Magnetization steps of spins 1 on a ring of 5 linked triangles

All 15 sites have spin s = 1. H = Σ J Sᵢ·Sⱼ over 20 bonds:
J = 1 on the path 1–2–…–15, 1–3, 1–15, 4–6, 7–9, 10–12, 13–15
Bound the lowest energy E(S) of each total spin. With M the total Sᶻ, which M are provably the ground state's in H − hM?

Bounds on E(S) are rounded outwards (lower ones down, upper ones up). Gaps, steps and percentages come from the printed numbers.

The polarized state has E(15) = 20×1 = 20. A magnon Σ uᵢS⁻ᵢ lowers this by ε if εuᵢ = Σⱼ J sⱼ(uᵢ − uⱼ). Here Σⱼ J sⱼ is 3 on {1,3,4,6,7,9,10,12,13,15} and 2 on {2,5,8,11,14}, which leads to ε(ε − 3)⁵(ε − 5)(ε⁴ − 10ε³ + 30ε² − 25ε + 5)² = 0. The largest ε is 5. With each spin split into 2s spins 1/2, magnons are bosons whose hard cores and SᶻSᶻ repulsion (J > 0) only raise the energy, so E(15 − k) ≥ 20 − 5k, and ε is the saturation field. A mode with this ε has u = 1 on {1,4,7,10,13} and −1 on {3,6,9,12,15}, and 0 elsewhere.

For S = 5, split H − M into solvable pieces, whose minima add up to a lower bound. S(A) sums the spins on the sites A, and a ⊗ b → c gives the sizes of two spins and of their sum. M′ is a piece's own M:
  S₁·S₁₅ is least at 1 ⊗ 1 → 0: −2; likewise S₃·S₄, S₆·S₇, S₉·S₁₀ and S₁₂·S₁₃
  0.5 S(1,2,3)² − M′ is least at spin 0: 0.5×0 − 1×0 = 0; likewise S(4,5,6)², S(7,8,9)², S(10,11,12)² and S(13,14,15)²
The pieces' fields total 1 on every site. Subtract the squares' s(s+1) terms, 15. The sum is −5×2 − 15 = −25, so at M = S, E(S) ≥ −25 + S.

A moment bound minimizes ⟨H⟩ requiring only ⟨O†O⟩ ≥ 0 for spin polynomials O of a given degree (at degree 3, scalars and vectors on connected sites), and that S² acts as S(S+1) in the moments used. From degree 2 it also uses two facts about a sector's lowest state: ⟨[H, Sᵢ·Sⱼ×Sₖ]⟩ = 0, and ⟨[O, [H, O]]⟩ ≥ 0 for O = Σ c Sᵢ·Sⱼ. At S = 5 the sizes are 14 (<0.1 s), 609 (2 s) and 1266 (4 s) moments. Certified bounds on E(S), with the pieces retuned for each S:
S | multiplets | magnons ≥ | pieces ≥ | degree 1 ≥ | degree 2 ≥ | degree 3 ≥ | trial ≤
14 | 14 | 15.000 | 15.000 | 1.506 | 14.660 | 14.993 | 15.000
13 | 105 | 10.000 | 10.000 | −2.679 | 9.711 | 10.103 | 10.170
12 | 545 | 5.000 | 5.000 | −6.464 | 5.155 | 5.540 | 5.664
11 | 2170 | 0.000 | 0.000 | −9.849 | 0.993 | 1.378 | 1.560
10 | 6993 | −5.000 | −5.000 | −12.833 | −2.775 | −2.386 | −2.161
9 | 18,837 | −10.000 | −8.000 | −15.417 | −6.150 | −5.762 | −5.487
8 | 43,290 | −15.000 | −11.000 | −17.601 | −9.131 | −8.762 | −8.453
7 | 85,995 | −20.000 | −14.000 | −19.384 | −11.714 | −11.379 | −11.040
6 | 148,785 | −25.000 | −17.000 | −20.801 | −13.894 | −13.602 | −13.245
5 | 224,796 | −30.000 | −20.000 | −22.001 | −15.642 | −15.384 | −15.126
4 | 295,659 | −35.000 | −21.000 | −23.001 | −16.923 | −16.614 | −16.109
3 | 334,425 | −40.000 | −22.000 | −23.801 | −17.881 | −17.570 | −17.045
2 | 315,420 | −45.000 | −23.000 | −24.401 | −18.572 | −18.277 | −17.813
1 | 227,475 | −50.000 | −24.000 | −24.801 | −19.012 | −18.708 | −18.413
0 | 83,097 | −55.000 | −25.000 | −25.001 | −19.212 | −18.856 | −18.705

Relative to the spectrum's width, about 20 + 18.705 = 38.705, the worst gaps to the trial energies are 94% for magnons (at S = 0), 16% for pieces (at S = 0), 35% for degree 1 (at S = 14), 2.2% for degree 2 (at S = 3) and 1.4% for degree 3 (at S = 3).

M = S is lowest wherever its trial energy − hS is below the lower bound − hS′ of every other spin S′. That proves these steps below saturation:
  M = 5 between h = −15.126 + 16.614 = 1.488 and −13.602 + 15.126 = 1.524
  M = 11 between h = 1.56 + 2.386 = 3.946 and 5.54 − 1.56 = 3.98
  M = 12 between h = 5.664 − 1.378 = 4.286 and 10.103 − 5.664 = 4.439
  M = 13 between h = 10.17 − 5.54 = 4.63 and 15 − 10.17 = 4.83
  M = 14 between h = 15 − 10.103 = 4.897 and 20 − 15 = 5
The widest of these, at 13/15 of the full M, spans 4.0% of the saturation field. The table leaves M = 0, 1, 2, 3, 4, 6, 7, 8, 9 and 10 undecided.